Two atoms in a one-dimensional trap with a point barrier

Atoms A and B of masses 1 and 4 move on a continuous line, each in a harmonic trap with ħ = ω = 1, at whose centre sits a fixed point barrier C. Pairs repel by gδ(x − x′), with g(AB) = 10, g(AC) = 2 and g(BC) = 10. E is the lowest level of odd parity.

Bounds are rounded outwards (lower ones down, upper ones up). Gaps come from the printed numbers.

In mass-scaled coordinates this is a plane oscillator, where a pair of reduced mass μ makes a δ line of strength γ = g√μ: 10√(4/5) = 8.9443 for AB, 2√1 = 2.0000 for AC and 10√4 = 20.000 for BC. Each ordering fills a wedge of angle φ, with cos²φ = (4/5) × 1/1² = 4/5 (26.565°) for BAC, cos²φ = (4/5) × 4/4² = 1/5 (63.435°) for ABC and φ = 90° for ACB. Free levels are 2, 2, 4, 4, 4, 4, 6, 6, …, and hard cores on all three pairs give 1 + 180°/90.000° in ACB, so 2 ≤ E ≤ 3.

In the free states with (1, 0) and (0, 1) quanta along and across AB, √π V = 8.9443 × [[1, 0], [0, 0]] + 2.0000 × [[4/5, 2/5], [2/5, 1/5]] + 20.000 × [[1/5, −2/5], [−2/5, 4/5]] ≈ [[14.544, −7.200], [−7.200, 16.400]], with eigenvalues 8.212 and 22.732, so first order estimates 2 + 8.212/√π = 6.633, beyond even the hard-core value.

Weinstein weakens each line by letting it act on only n Hermite modes. With G their free resolvent, each negative eigenvalue of 1/γ + G(ε) is a level lifted above ε. Take ε = 2.78 and the mode x exp(−x²/2), which leaves 1.28 for the motion across. On one line G = Γ(−0.39)/2Γ(0.11) = −0.21833. Between lines whose directions differ by θ, √π G = Σⱼ C(2j, j) 4⁻ʲ cos²ʲ⁻¹θ (cos²θ − 2j sin²θ)/(2j + 2 − ε):
AB and AC, θ = 26.565°: √(4/5) × [−1/0.78 + (1/5)/1.22 − (2/25)/5.22 − (14/125)/7.22 + …], so the whole series gives G = −0.61079
AB and BC, θ = 63.435°: √(1/5) × [−1/0.78 − (7/10)/1.22 − (9/40)/3.22 − (23/400)/5.22 − (217/16000)/7.22 + …], so G = −0.48924
AC and BC, θ = 180° − 90.000°: G = 0 at a right angle.
On AB, AC and BC, 1/γ + G = [[0.11180 − 0.21833, −0.61079, −0.48924], [−0.61079, 0.50000 − 0.21833, 0], [−0.48924, 0, 0.05000 − 0.21833]], with eigenvalues −0.816, −0.00064 and 0.823. Of two free levels under 2.78, none can stay, so E ≥ 2.78. At 2.83, [[−0.051, −0.569, −0.476], [−0.569, 0.337, 0], [−0.476, 0, −0.113]] lifts one of two, too few.

Rayleigh–Ritz with polynomials in each wedge's polar coordinates gives upper bounds. Gaps are relative to the shift from 2, about 0.785.
n | trial functions | lower | upper | gap | time
1 | hard cores | 2.78 | 3.00 | 28% | 90 ms
2 | 18 | 2.7841 | 2.7924 | 1.1% | 0.14 s
4 | 60 | 2.78502 | 2.78539 | 0.047% | 0.15 s
8 | 126 | 2.785258 | 2.785347 | 0.011% | 0.21 s
16 | 270 | 2.785319 | 2.785341 | 0.0028% | 0.61 s
32 | 432 | 2.7853350 | 2.7853404 | 0.00069% | 1.8 s
So 2.7853350 ≤ E ≤ 2.7853404. Eight modes give 2.583 without AB (whose trial ⟨V⟩ is 0.007), 2.482 without AC (whose trial ⟨V⟩ is 0.121) and 2.088 without BC (whose trial ⟨V⟩ is 0.024).

The same methods enclose the other low levels of this symmetry.
level | free | bounds (lower at n = 8) | all cores hard
second | 2 | [3.693834, 3.693910] | 1 + 180°/63.435° ≈ 3.838 in ABC
third | 4 | [4.618351, 4.618387] | 3 + 180°/90.000° ≈ 5.000 in ACB
fourth | 4 | [4.76401, 4.76425] | 1 + 360°/90.000° ≈ 5.000 in ACB
fifth | 4 | [5.66188, 5.66225] | 3 + 180°/63.435° ≈ 5.838 in ABC
sixth | 4 | [6.069948, 6.069952] | 1 + 360°/63.435° ≈ 6.675 in ABC

Scaling all couplings:
g(AB), g(AC), g(BC) | lower at n = 16 | upper
1, 0.2, 1 | 2.3123756 | 2.3123770
5, 1, 5 | 2.663266 | 2.663282
20, 4, 20 | 2.873991 | 2.874013
100, 20, 100 | 2.9704099 | 2.9704159